Blume–Emery–Griffiths model on the simple cubic lattice, with J₁, J₂, K₁, h and D

The infinite simple cubic lattice consists of the integer points (x, y, z), with metric R² = x² + y² + z². Each site has a spin S = 0 or ±1, and H = Σ J SᵢSⱼ + Σ K Sᵢ²Sⱼ² + Σ D Sᵢ² − Σ h Sᵢ, counting each pair once, with couplings labelled by symmetry class.

class | R² | example | pairs per site
1 | 1 | (0,0,0) to (1,0,0) | 3
2 | 2 | (0,0,0) to (1,1,0) | 6

Bound the ground-state energy per site, E₀, for (J₁, J₂, K₁, h, D) = (3, 2, 2, 41, 1), (3, 1, −1, 20, 6), (−10, 5, 5, 21, 20), (−12, 10, −13, 56, 49), (10, 3, 2, 39, 7), (4, 1, 3, 2, −1) and (6, 1, 4, 5, −2).

With spatial averages M = ⟨S⟩, Q = ⟨S²⟩, C = ⟨SᵢSⱼ⟩ and X = ⟨Sᵢ²Sⱼ²⟩, the energy per site is E = 3J₁C₁ + 6J₂C₂ + 3K₁X₁ − hM + DQ. An inequality that holds in every state of a small cluster can be averaged over all the cluster's symmetry images. That makes it a linear constraint on these moments in any configuration, periodic or not. Below, a, b, c, … are the values on a cluster's sites, in order, and brackets give the classes of their pairs. Each step adds a constraint that the last optimum violates, and minimizes E again. The steps were picked from a wider search, with the final certificate known.

For (3, 2, 2, 41, 1), E = −41M + Q + 9C₁ + 12C₂ + 6X₁. Term by term, E ≥ −62 at the moments (M, Q, C₁, C₂, X₁) = (1, 0, −1, −1, 0).
On the site a (0,0,0), the integer N = a has ⟨N⟩ = M and ⟨N²⟩ = Q, so N(N−1) ≥ 0 gives L₁ = −M + Q ≥ 0. It was −1 at the last optimum; now linear programming gives E ≥ −61 at (1, 1, −1, −1, 0).
On (0,0,0), (1,1,0) [in class 2], (a+b−1)(a+b−2) ≥ 0 gives L₂ = 1 − 3M + Q + C₂ ≥ 0. It was −2; now E ≥ −37 at (1, 1, −1, 1, 0).
On (0,0,0), (1,0,0) [in class 1], (a+b)(a+b−1) ≥ 0 gives L₃ = −M + Q + C₁ ≥ 0. It was −1; now E ≥ −92/3 at (1/3, 1, −2/3, −1, 0).
On the sites of L₂, (a+b)(a+b−1) ≥ 0 gives L₄ = −M + Q + C₂ ≥ 0. It was −1/3; now E ≥ −30 at (1/2, 1, −1/2, −1/2, 0).
On the sites of L₃, −a² − b² + a²b² ≥ −1 in all 3² states, so L₅ = 1 − 2Q + X₁ ≥ 0. It was −1; now E ≥ −24 at (1/2, 1, −1/2, −1/2, 1).
On the square a (0,0,0), b (1,0,0), c (0,1,0), d (1,1,0) [ab, ac, bd, cd in class 1; ad, bc in 2], N = a+b+c+d has ⟨N⟩ = 4M and ⟨N²⟩ = 4Q + 8C₁ + 4C₂, so (N−2)(N−3) ≥ 0 gives L₆ = 3 − 10M + 2Q + 4C₁ + 2C₂ ≥ 0. It was −3; now E ≥ −71/4 at (1/2, 1/2, 1/4, 0, 0).
On the regular tetrahedron a (0,0,0), b (1,1,0), c (1,0,1), d (0,1,1) [all pairs in class 2], N = a+b+c+d has ⟨N⟩ = 4M and ⟨N²⟩ = 4Q + 12C₂, so (N−2)(N−3) ≥ 0 gives L₇ = 3 − 10M + 2Q + 6C₂ ≥ 0. It was −1; now E ≥ −33/2 at (3/4, 3/4, 1/2, 1/2, 1/2).
The certificate is E + 33/2 = 6L₁ + 6L₅ + (9/4)L₆ + (5/4)L₇, in which no term is negative. From above, a search of periodic cells suggests S = 0 at (0,0,0); otherwise S = +1, with periods (1,1,1), (1,−1,1), (−1,1,1) (4-site cell). Per cell SᵢSⱼ sums to 6 over 12 and 12 over 24 pairs, which matches the optimum, so E₀ = −33/2.
Relative to the ordering energy (a uniformly random configuration’s energy minus this one’s), 10/3 + 33/2 = 119/6, the gap went 229%, 224%, 103%, 71%, 68%, 38%, 6.3%, 0, and dropping one constraint reopens it to 3.8% (L₁), 26% (L₅), 30% (L₆) or 6.3% (L₇). For general couplings the multipliers are 3J₁ + 6J₂ + 12K₁ − h + 2D on L₁, (3h − 12J₁ − 24J₂ − 18K₁ − 3D)/2 on L₂, 3K₁ on L₅, 3J₁/4 on L₆ and (3J₁ + 12J₂ + 6K₁ − h + D)/4 on L₇. Varying h alone, the proof holds for 41 ≤ h ≤ 46.

For (3, 1, −1, 20, 6), E = −20M + 6Q + 9C₁ + 6C₂ − 3X₁. With L₁ to L₇, E ≥ −41/4 at (−1/8, 7/8, −1, −1, 1).
On the sites of L₆, N = a+b+c+d has ⟨N⟩ = 4M and ⟨N²⟩ = 4Q + 8C₁ + 4C₂, so (N−1)(N−2) ≥ 0 gives L₈ = 1 − 6M + 2Q + 4C₁ + 2C₂ ≥ 0. It was −5/2; now E ≥ −15/2 at (1/2, 1/2, 1/6, 1/6, 1).
On the sites of L₃, −a − b + a² + b² + ab − a²b² ≥ 0 in all 3² states, so L₉ = −2M + 2Q + C₁ − X₁ ≥ 0. It was −5/6; now E ≥ −7 at (1/2, 1, 0, 0, 1).
The certificate is E + 7 = (4/5)L₆ + (3/10)L₇ + (13/10)L₈ + (3/5)L₉ + (12/5)(1 − X₁). Take S = −1 at (0,0,0); otherwise S = +1, with periods (1,1,1), (1,−1,1), (−1,1,1) (4-site cell). Per cell SᵢSⱼ sums to 0 over 12 and 0 over 24 pairs, which matches the optimum, so E₀ = −7.
Relative to the ordering energy, 8/3 + 7 = 29/3, the gap went 34%, 5.2%, 0, and dropping one constraint reopens it to 7.8% (L₇), 34% (L₈) or 5.2% (L₉). Dropping just L₆ costs nothing. As M = 1/2 − (1/4)L₆ + (1/4)L₈, any configuration within ε of E₀ has 1/2 − (5/16)ε ≤ M ≤ 1/2 + (5/26)ε.

For (−10, 5, 5, 21, 20), E = −21M + 20Q − 30C₁ + 30C₂ + 15X₁. With L₁ to L₉, E ≥ −79/2 at (−1/2, 1/2, 1, −1, 0).
On the sites of L₃, −ab + a²b² ≥ 0 in all 3² states, so L₁₀ = −C₁ + X₁ ≥ 0. It was −1; now E ≥ −199/8 at (−1/8, 7/8, 1, −1, 1).
On the tetrahedron a (0,0,0), b (1,0,0), c (0,1,0), d (0,0,1) [ab, ac, ad in 1; bc, bd, cd in 2], N = b+c+d−a has ⟨N⟩ = 2M and ⟨N²⟩ = 4Q − 6C₁ + 6C₂, so N(N−1) ≥ 0 gives L₁₁ = −M + 2Q − 3C₁ + 3C₂ ≥ 0. It was −33/8; now E ≥ −11/4 at (1/4, 1/2, 0, −1/4, 0).
On the sites of L₇, N = a+b+c+d has ⟨N⟩ = 4M and ⟨N²⟩ = 4Q + 12C₂, so (N−1)(N−2) ≥ 0 gives L₁₂ = 1 − 6M + 2Q + 6C₂ ≥ 0. It was −1; now E ≥ −3/2 at (1/4, 1/4, 1/12, 0, 1/12).
The certificate is E + 3/2 = L₁ + 6L₄ + 15L₁₀ + 5L₁₁ + (3/2)L₁₂. Take S = +1 at (0,0,0); otherwise S = 0, with periods (1,0,0), (0,2,0), (0,0,2) (4-site cell). Per cell SᵢSⱼ sums to 1 over 12 and 0 over 24 pairs, which matches the optimum, so E₀ = −3/2.
Relative to the ordering energy, 20 + 3/2 = 43/2, the gap went 177%, 109%, 5.8%, 0, and dropping one constraint reopens it to 1.6% (L₄), 19% (L₁₀), 106% (L₁₁) or 5.8% (L₁₂). Dropping just L₁ costs nothing. For general couplings the multipliers are h − 2J₁ − 6J₂ − 2K₁ on L₁, (9J₁ + 12J₂ + 9K₁ − 3h + 3D)/2 on L₄, 3K₁ on L₁₀, −J₁ − K₁ on L₁₁ and (h − J₁ − K₁ − D)/4 on L₁₂. Varying h alone, the proof holds for 20 ≤ h ≤ 25. Above 25 the structure is beaten by S = +1 where z ≡ 0 mod 2; otherwise S = 0 (2-site cell), with moments (1/2, 1/2, 1/3, 1/6, 1/3).

For (−12, 10, −13, 56, 49), E = −56M + 49Q − 36C₁ + 60C₂ − 39X₁. With L₁ to L₁₂, E ≥ −555/14 at (1/2, 11/14, 3/7, 1/14, 1).
On the sites of L₃, a² + b² − 2a²b² ≥ 0 in all 3² states, so L₁₃ = Q − X₁ ≥ 0. It was −3/14; now E ≥ −75/2 at (7/8, 1, 1, 5/8, 1).
On (0,0,0), (1,0,0), (0,1,0) [ab, ac in 1; bc in 2], (b+c−a)(b+c−a−1) ≥ 0 gives L₁₄ = −M + 3Q − 4C₁ + 2C₂ ≥ 0. It was −5/8; now E ≥ −110/3 at (2/3, 1, 13/18, 5/18, 1).
On the sites of L₂, −a − b + ab ≥ −1 in all 3² states, so L₁₅ = 1 − 2M + C₂ ≥ 0. It was −1/18; now E ≥ −36 at (1/2, 1, 1/2, 0, 1).
On the tetrahedron a (0,0,0), b (1,0,0), c (0,1,0), d (0,0,1), add these lines, whose means follow the arrows:
  2a − 2(b + c + d) → −4M
  3a² + b² + c² + d² → 6Q
  −2(ab + ac + ad) → −6C₁
  2(bc + bd + cd) → 6C₂
  −(a²b² + a²c² + a²d²) → −3X₁
Over 3⁴ states the least sum is −1, so L₁₆ = 1 − 4M + 6Q − 6C₁ + 6C₂ − 3X₁ ≥ 0. It was −1; now E ≥ −30 at (1/2, 1, 1/3, 0, 1).
The certificate is E + 30 = (8/3)L₁₂ + (23/3)L₁₃ + 8L₁₅ + 6L₁₆ + (40/3)(1 − X₁). Take S = −1 at (0,0,0); otherwise S = +1, with periods (1,0,0), (0,2,0), (0,0,2) (4-site cell). Per cell SᵢSⱼ sums to 4 over 12 and 0 over 24 pairs, which matches the optimum, so E₀ = −30.
Relative to the ordering energy, 46/3 + 30 = 136/3, the gap went 21%, 17%, 15%, 13%, 0, and dropping one constraint reopens it to 8.8% (L₁₂), 1.4% (L₁₃) or 13% (L₁₆). Dropping just L₁₅ costs nothing. The simpler choice of S = +1 everywhere has moments (1, 1, 1, 1, 1), so the certificate's nonzero term is L₁₂ = 3, and it lies (8/3)·3 = 8 above the lower bound.

For (10, 3, 2, 39, 7), E = −39M + 7Q + 30C₁ + 18C₂ + 6X₁. With L₁ to L₁₆, E ≥ −37/2 at (−2/3, 1/2, −1, −1, 0).
On the sites of L₆, N = a+b+c+d has ⟨N⟩ = 4M and ⟨N²⟩ = 4Q + 8C₁ + 4C₂, so N(N−1) ≥ 0 gives L₁₇ = −M + Q + 2C₁ + C₂ ≥ 0. It was −11/6; now E ≥ −41/4 at (1/4, 1/2, −1/12, −1/12, 0).
On the square a (0,0,0), b (1,0,0), c (0,1,0), d (1,1,0), add:
  −2(a + b + c + d) → −8M
  2(ab + ac + bd + cd) → 8C₁
  2(ad + bc) → 4C₂
  a²b² + a²c² + b²d² + c²d² → 4X₁
Over 3⁴ states the least sum is −2, so L₁₈ = 1 − 4M + 4C₁ + 2C₂ + 2X₁ ≥ 0. It was −1/2; now E ≥ −19/2 at (1/4, 3/4, −1/6, −1/6, 1/2).
The certificate is E + 19/2 = 3L₅ + (9/2)L₈ + (1/2)L₁₂ + 3L₁₇ + (3/2)L₁₈. Take S = −1 at (0,0,0); S = 0 at (0,0,1); otherwise S = +1, with periods (1,1,1), (1,−1,1), (−1,1,1) (4-site cell). Per cell SᵢSⱼ sums to −2 over 12 and −4 over 24 pairs, which matches the optimum, so E₀ = −19/2.
Relative to the ordering energy, 22/3 + 19/2 = 101/6, the gap went 53%, 4.5%, 0, and dropping one constraint reopens it to 4.5% (L₅), 13% (L₈), 3.0% (L₁₂), 8.9% (L₁₇) or 4.5% (L₁₈). The simpler choice of S = +1 where x + y + z ≡ 0 mod 2; otherwise S = 0 (2-site cell) has moments (1/2, 1/2, 0, 1/2, 0), so the certificate's nonzero terms are L₁₂ = 2 and L₁₇ = 1/2, and it lies (1/2)·2 + 3·(1/2) = 5/2 above the lower bound.

For (4, 1, 3, 2, −1), E = −2M − Q + 12C₁ + 6C₂ + 9X₁. With L₁ to L₁₈, E ≥ −15/2 at (−1, 1/2, −1, 1/2, 0).
On the sites of L₃, ab + a²b² ≥ 0 in all 3² states, so L₁₉ = C₁ + X₁ ≥ 0. It was −1; now E ≥ −17/3 at (−1, 2/3, −1/3, −1, 1/3).
On (1,0,0), (0,1,0), (0,0,1) [all pairs in class 2], (a+b+c)(a+b+c+1) ≥ 0 gives L₂₀ = M + Q + 2C₂ ≥ 0. It was −7/3; now E ≥ −11/4 at (1/20, 11/20, −1/10, −3/10, 1/10).
On a (0,0,0), b (1,0,0), c (0,1,0), d (1,1,0), e (0,0,1), add:
  −(a + b + c + d) → −4M
  −(a² + d²) → −2Q
  4(ab + ac) + 3ae + 2(bd + cd) → 15C₁
  4bc + 3(be + ce) + 2ad → 12C₂
  3a²e² + 2(b²d² + c²d²) + a²b² + a²c² → 9X₁
Over 3⁵ states the least sum is −4, so L₂₁ = 4 − 4M − 2Q + 15C₁ + 12C₂ + 9X₁ ≥ 0. It was −3/2; now E ≥ −2 at (8/55, 28/55, −1/55, −21/110, 1/55).
The certificate is E + 2 = (9/2)L₁₉ + (1/2)L₂₁. Take S = −1 at (0,0,0); S = +1 at (0,0,1); otherwise S = 0, with periods (1,1,1), (1,−1,1), (−1,1,1) (4-site cell). Per cell SᵢSⱼ sums to −2 over 12 and −4 over 24 pairs, and the moments are (0, 1/2, −1/6, −1/6, 1/6), so E₀ = −2.
Relative to the ordering energy, 10/3 + 2 = 16/3, the gap went 103%, 69%, 14%, 0, and dropping one constraint reopens it to 84% (L₁₉) or 14% (L₂₁). The simpler choice of S = 0 everywhere has moments (0, 0, 0, 0, 0), so the certificate's nonzero term is L₂₁ = 4, and it lies (1/2)·4 = 2 above the lower bound.

For (6, 1, 4, 5, −2), E = −5M − 2Q + 18C₁ + 6C₂ + 12X₁. With L₁ to L₂₁, E ≥ −7/2 at (1/10, 3/5, −1/5, −1/10, 1/5).
On a (0,0,0), b (1,0,0), c (0,1,0), d (1,1,0), e (0,0,1), f (1,0,1), add:
  −(c + d + e + f) − 2(a + b) → −8M
  −3(c² + d² + e² + f²) → −12Q
  7ab + 4(ac + ae + bd + bf) + cd + ef → 25C₁
  3(ad + af + bc + be) + 2(ce + df) → 16C₂
  4(c²d² + e²f²) + 3(a²c² + a²e² + b²d² + b²f²) − a²b² → 19X₁
Over 3⁶ states the least sum is −10, so L₂₂ = 10 − 8M − 12Q + 25C₁ + 16C₂ + 19X₁ ≥ 0. It was −4/5; now E ≥ −27/8 at (1/8, 5/8, −1/4, 0, 1/4).
The certificate is E + 27/8 = (27/16)L₅ + (13/4)L₁₇ + (1/8)L₁₈ + (227/32)L₁₉ + (5/32)L₂₂. Take S = −1 at (0,0,0), (1,1,1); S = +1 at (1,0,0), (0,1,0), (0,0,1); otherwise S = 0, with periods (2,0,0), (0,2,0), (0,0,2) (8-site cell). Per cell SᵢSⱼ sums to −6 over 24 and 0 over 48 pairs, which matches the optimum, so E₀ = −27/8.
Relative to the ordering energy, 4 + 27/8 = 59/8, the gap went 1.7%, 0, and dropping one constraint reopens it to 8.1% (L₅), 22% (L₁₇), 0.56% (L₁₈), 92% (L₁₉) or 1.7% (L₂₂). The simpler choice of S = −1 at (0,0,0); S = +1 at (0,0,1); otherwise S = 0, with periods (1,1,1), (1,−1,1), (−1,1,1) (4-site cell) has moments (0, 1/2, −1/6, −1/6, 1/6), so the certificate's nonzero terms are L₅ = 1/6, L₁₈ = 1/3 and L₂₂ = 1/3, and it lies (27/16)·(1/6) + (1/8)·(1/3) + (5/32)·(1/3) = 3/8 above the lower bound.

The searches whose results were kept took 1 s.